Ising model on the NbO net, with J₁, J₂, J₃, J₄′ and J₅

The infinite NbO net consists of the integer points (x, y, z) with one or two odd coordinates, with metric R² = x² + y² + z². Each site has a spin σ = ±1, and H = Σ J σᵢσⱼ, counting each pair once, with couplings labelled by symmetry class.

class | R² | example | pairs per site
1 | 1 | (1,0,0) to (1,1,0) | 2
2 | 2 | (1,0,0) to (0,1,0) | 4
3 | 3 | (1,1,0) to (0,0,1) | 4
4′ | 4 | (−1,0,0) to (1,0,0), no site at its midpoint | 1
5 | 5 | (−1,0,0) to (1,1,0) | 8

Bound the ground-state energy per site, E₀, for (J₁, J₂, J₃, J₄′, J₅) = (3, 1, −1, 1, −1), (−4, 1, 1, 1, 1), (−3, 2, 1, −1, −2), (20, 11, 2, 1, 3) and (20, 3, −6, 20, 3).

With spatial averages C = ⟨σᵢσⱼ⟩, the energy per site is E = 2J₁C₁ + 4J₂C₂ + 4J₃C₃ + J₄′C₄′ + 8J₅C₅. An inequality that holds in every state of a small cluster can be averaged over all the cluster's symmetry images. That makes it a linear constraint on these moments in any configuration, periodic or not. Below, a, b, c, … are the values on a cluster's sites, in order, and brackets give the classes of their pairs. Each step adds a constraint that the last optimum violates, and minimizes E again. The steps were picked from a wider search, with the final certificate known.

For (3, 1, −1, 1, −1), E = 6C₁ + 4C₂ − 4C₃ + C₄′ − 8C₅. Term by term, E ≥ −23 at the moments (C₁, C₂, C₃, C₄′, C₅) = (−1, −1, 1, −1, 1).
On the triangle a (0,1,0), b (0,0,1), c (2,1,1) [ab in class 2; ac, bc in 5], ⟨(a+b−c)²⟩ = 3 + 2C₂ − 4C₅ ≥ 1, as the sum is odd, so L₁ = 1 + C₂ − 2C₅ ≥ 0. It was −2 at the last optimum; now linear programming gives E ≥ −15 at (−1, −1, 1, −1, 0).
On the triangle a (−1,0,0), b (1,0,0), c (0,1,1) [ac, bc in 3; ab in 4′], (a+b−c)² ≥ 1 gives L₂ = 1 − 2C₃ + C₄′ ≥ 0. It was −2; now E ≥ −13 at (−1, −1, 1, 1, 0).
On (1,0,0), (0,1,0), (1,1,0) [ac, bc in 1; ab in 2], (a+b+c)² ≥ 1 gives L₃ = 1 + 2C₁ + C₂ ≥ 0. It was −2, but (−1, 1, 1, 1, 1) still reaches −13.
On (1,0,0), (1,1,0), (0,0,1) [ab in 1; ac in 2; bc in 3], (a+b−c)² ≥ 1 gives L₄ = 1 + C₁ − C₂ − C₃ ≥ 0. It was −2; now E ≥ −9 at (−2/3, 1/3, 0, −1, 2/3).
On a (0,0,−1), b (0,−1,0), c (1,0,0), d (1,1,0), e (1,0,1) [cd, ce in 1; ab, ac, bc, de in 2; ad, be in 3; ae, bd in 5], ⟨(c+d+e−a−b)²⟩ = 5 + 4C₁ − 4C₃ − 4C₅ ≥ 1, so L₅ = 1 + C₁ − C₃ − C₅ ≥ 0. It was −1/3; now E ≥ −8 at (−1/2, 0, 0, −1, 1/2).
The certificate is E + 8 = (5/2)L₁ + (1/2)L₂ + (3/2)L₃ + 3L₅ + (1/2)(1 + C₄′), in which no term is negative. From above, a search of periodic cells suggests σ = −1 only at (1,0,0), (0,1,0), (3,1,0), (1,2,0), (0,0,1), (2,0,1), (2,1,1), (1,2,1), (0,3,1), (0,1,2), (1,1,2), (1,0,3), with periods (2,2,2), (2,−2,2), (−2,2,2) (24-site cell). Per cell 36 of 48, 48 of 96, 48 of 96, 24 of 24 and 48 of 192 pairs are antiparallel, which matches the optimum, so E₀ = −8.
Relative to the ordering energy (a uniformly random configuration’s energy minus this one’s), 8, the gap went 188%, 88%, 63%, 63%, 13%, 0, and dropping one constraint reopens it to 63% (L₁), 13% (L₂), 38% (L₃) or 13% (L₅). For general couplings the multipliers are (4J₂ − J₁ − 4J₅)/2 on L₁, (4J₂ + 4J₅ − J₁ − 4J₃)/2 on L₂, (J₁ + 4J₂ + 4J₅)/2 on L₃, J₁ − 4J₂ − 4J₅ on L₅ and (J₁ − 4J₂ + 4J₃ + 2J₄′ − 4J₅)/2 on (1 + C₄′). Varying J₃ alone, the proof holds for −5/4 ≤ J₃ ≤ −3/4.

For (−4, 1, 1, 1, 1), E = −8C₁ + 4C₂ + 4C₃ + C₄′ + 8C₅. With L₁ to L₅, E ≥ −25 at (1, −1, −1, −1, −1).
On the sites of L₃, (a+b−c)² ≥ 1 gives L₆ = 1 − 2C₁ + C₂ ≥ 0. It was −2; now E ≥ −17 at (1, 1, −1, −1, −1).
On the sites of L₂, (a+b+c)² ≥ 1 gives L₇ = 1 + 2C₃ + C₄′ ≥ 0. It was −2; now E ≥ −15 at (1, 1, −1, 1, −1).
On (−1,0,0), (1,0,0), (1,1,0) [bc in 1; ab in 4′; ac in 5], (a−b+c)² ≥ 1 gives L₈ = 1 − C₁ − C₄′ + C₅ ≥ 0. It was −2; now E ≥ −14 at (0, −1, −1/2, 0, −1).
On the sites of L₁, (a+b+c)² ≥ 1 gives L₉ = 1 + C₂ + 2C₅ ≥ 0. It was −2; now E ≥ −13 at (1, 1, 0, −1, −1).
On (−1,0,0), (0,1,0), (1,1,0) [bc in 1; ab in 2; ac in 5], (a−b+c)² ≥ 1 gives L₁₀ = 1 − C₁ − C₂ + C₅ ≥ 0. It was −2; now E ≥ −10 at (1/2, 0, −1/2, 0, −1/2).
On the sites of L₅, ⟨(a+b−c+d+e)²⟩ = 5 − 4C₁ + 4C₃ + 4C₅ ≥ 1, so L₁₁ = 1 − C₁ + C₃ + C₅ ≥ 0. It was −1/2; now E ≥ −9 at (1/2, 0, 0, −1, −1/2).
The certificate is E + 9 = (5/2)L₆ + L₇ + (5/2)L₉ + L₁₀ + 2L₁₁. Take σ = −1 only at (1,0,0), (0,1,0), (1,1,0), (2,1,0), (3,1,0), (0,0,1), (1,0,1), (0,1,1), (0,2,1), (0,3,1), (1,0,2), (1,0,3), with periods (2,2,2), (2,−2,2), (−2,2,2) (24-site cell). Per cell 12 of 48, 48 of 96, 48 of 96, 24 of 24 and 144 of 192 pairs are antiparallel, which matches the optimum, so E₀ = −9.
Relative to the ordering energy, 9, the gap went 178%, 89%, 67%, 56%, 44%, 11%, 0, and dropping one constraint reopens it to 44% (L₆), 44% (L₉) or 11% (L₁₁). Dropping just L₇ or L₁₀ costs nothing. As C₁ = 1/2 − (3/8)L₆ + (1/8)L₉ − (1/4)L₁₀, any configuration within ε of E₀ has 1/2 − (1/4)ε ≤ C₁ ≤ 1/2 + (1/20)ε.

For (−3, 2, 1, −1, −2), E = −6C₁ + 8C₂ + 4C₃ − C₄′ − 16C₅. With L₁ to L₁₁, E ≥ −19 at (1, 1, −1, 1, 1).
On (1,0,0), (0,1,0), (2,1,1) [ab in 2; ac in 3; bc in 5], (a−b+c)² ≥ 1 gives L₁₂ = 1 − C₂ + C₃ − C₅ ≥ 0. It was −2; now E ≥ −15 at (1/3, −1/3, −1, 1, 1/3).
The certificate is E + 15 = 7L₁ + 3L₆ + 2L₁₂ + 2(1 + C₃) + (1 − C₄′). Take σ = −1 only where x ≡ 0 mod 2 (6-site cell). Per cell 4 of 12, 16 of 24, 24 of 24, 0 of 6 and 16 of 48 pairs are antiparallel, which matches the optimum, so E₀ = −15.
Relative to the ordering energy, 15, the gap went 27%, 0, and dropping one constraint reopens it to 93% (L₁), 10% (L₆) or 27% (L₁₂). The simpler choice of σ = +1 everywhere has moments (1, 1, 1, 1, 1), so the certificate's nonzero term is 1 + C₃ = 2, and it lies 2·2 = 4 above the lower bound.

For (20, 11, 2, 1, 3), E = 40C₁ + 44C₂ + 8C₃ + C₄′ + 24C₅. With L₁ to L₁₂, E ≥ −51 at (0, −1, −1, 1, 0).
On (1,0,0), (0,1,0), (0,0,1) [all pairs in class 2], (a+b+c)² ≥ 1 gives L₁₃ = 1 + 3C₂ ≥ 0. It was −2; now E ≥ −43 at (−1/3, −1/3, −1, 1, −1/3).
On the sites of L₁₂, (a+b+c)² ≥ 1 gives L₁₄ = 1 + C₂ + C₃ + C₅ ≥ 0. It was −2/3; now E ≥ −39 at (−1/3, −1/3, −1/3, −1/3, −1/3).
On a (1,0,0), b (0,1,0), c (0,0,1), d (2,1,1), e (1,2,1) [ab, ac, bc, de in 2; ad, be in 3; ae, bd, cd, ce in 5], ⟨(a+b+c+d+e)²⟩ = 5 + 8C₂ + 4C₃ + 8C₅ ≥ 1, so L₁₅ = 1 + 2C₂ + C₃ + 2C₅ ≥ 0. It was −2/3; now E ≥ −101/3 at (−1/3, −1/3, 1/3, −1/3, −1/3).
On a (0,−1,0), b (−1,0,0), c (1,0,0), d (0,1,0), e (1,1,0) [ce, de in 1; ab, ac, bd, cd in 2; ad, bc in 4′; ae, be in 5], ⟨(a+b+c+d+e)²⟩ = 5 + 4C₁ + 8C₂ + 4C₄′ + 4C₅ ≥ 1, so L₁₆ = 1 + C₁ + 2C₂ + C₄′ + C₅ ≥ 0. It was −2/3; now E ≥ −33 at (−1/3, −1/3, 1/3, 1/3, −1/3).
On a (−1,0,0), b (1,0,0), c (0,1,0), d (1,1,0), e (0,0,1), f (1,0,1), g (0,1,1) [bd, bf, cd, cg, ef, eg in 1; ac, ae, bc, be, ce, df, dg, fg in 2; ag, bg, cf, de in 3; ab in 4′; ad, af in 5], ⟨(a+b+c+d+e+f+g)²⟩ = 7 + 12C₁ + 16C₂ + 8C₃ + 2C₄′ + 4C₅ ≥ 1, so L₁₇ = 3 + 6C₁ + 8C₂ + 4C₃ + C₄′ + 2C₅ ≥ 0. It was −2/3; now E ≥ −97/3 at (−1/3, −1/3, 1/3, 1, −1/3).
The certificate is E + 97/3 = 14L₃ + 10L₉ + (4/3)L₁₃ + 2L₁₇ + (1 − C₄′). Take σ = −1 only at (1,0,0), (0,1,0), (1,0,1), with periods (2,0,0), (0,2,0), (0,0,2) (6-site cell). Per cell 8 of 12, 16 of 24, 8 of 24, 0 of 6 and 32 of 48 pairs are antiparallel, which matches the optimum, so E₀ = −97/3.
Relative to the ordering energy, 97/3, the gap went 58%, 33%, 21%, 4.1%, 2.1%, 0, and dropping one constraint reopens it to 23% (L₃), 7.4% (L₉), 8.2% (L₁₃) or 2.1% (L₁₇). For general couplings the multipliers are J₁ − 3J₃ on L₃, 4J₅ − J₃ on L₉, (4J₂ − J₁ − 4J₃ − 4J₅)/3 on L₁₃, J₃ on L₁₇ and J₃ − J₄′ on (1 − C₄′). Varying J₂ alone, the proof holds for J₂ ≥ 10. Below 10 the structure is beaten by σ = −1 only where x + y + z ≡ 0 mod 2 (6-site cell), with moments (−1, 1, −1, 1, −1).

For (20, 3, −6, 20, 3), E = 40C₁ + 12C₂ − 24C₃ + 20C₄′ + 24C₅. With L₁ to L₁₇, E ≥ −48 at (−2/5, 3/5, 0, −1, −4/5).
On the sites of L₈, (a+b+c)² ≥ 1 gives L₁₈ = 1 + C₁ + C₄′ + C₅ ≥ 0. It was −6/5; now E ≥ −44 at (−1/2, 0, 1/2, 0, −1/2).
On a (1,0,0), b (0,1,0), c (0,0,1), d (0,1,1), e (2,1,1) [bd, cd in 1; ab, ac, bc in 2; ad, ae in 3; de in 4′; be, ce in 5], ⟨(b+c+d+e−a)²⟩ = 5 + 4C₁ − 2C₂ − 4C₃ + 2C₄′ + 4C₅ ≥ 1, so L₁₉ = 2 + 2C₁ − C₂ − 2C₃ + C₄′ + 2C₅ ≥ 0. It was −1; now E ≥ −36 at (−1/2, 0, 1/4, −1/2, 0).
On a (0,−1,0), b (−1,0,0), c (1,0,0), d (0,1,0), e (1,1,0), f (−1,0,1), g (1,0,1), k (0,1,1), add these lines, whose means follow the arrows:
  bf + ce + cg + de + dk → 5C₁
  −(fk + gk) → −2C₂
  −(af + ag + bk + ck + df + dg) → −6C₃
  2ad + bc → 3C₄′
  ae + ak + be → 3C₅
Over 2⁸ states the least sum is −5, so L₂₀ = 5 + 5C₁ − 2C₂ − 6C₃ + 3C₄′ + 3C₅ ≥ 0. It was −1/2; now E ≥ −104/3 at (−1/2, 0, 1/6, −1/3, −1/6).
The certificate is E + 104/3 = (16/3)L₃ + 8L₁₆ + 4L₁₉ + (8/3)L₂₀. Take σ = −1 only at (1,0,0), (0,1,0), (0,1,2), with periods (1,1,1), (1,−1,1), (2,0,−2) (6-site cell). Per cell 8 of 12, 16 of 24, 4 of 24, 2 of 6 and 32 of 48 pairs are antiparallel, and the moments are (−1/3, −1/3, 2/3, 1/3, −1/3), so E₀ = −104/3.
Relative to the ordering energy, 104/3, the gap went 38%, 27%, 3.8%, 0, and dropping one constraint reopens it to 3.4% (L₃), 5.1% (L₁₆), 2.6% (L₁₉) or 3.8% (L₂₀). The simpler choice of σ = −1 only where x + y ≡ 0 mod 2 (3-site cell) has moments (−1/3, −1/3, 1, 1, −1/3), so the certificate's nonzero term is L₁₆ = 2/3, and it lies 8·(2/3) = 16/3 above the lower bound.

The searches whose results were kept took 1 s.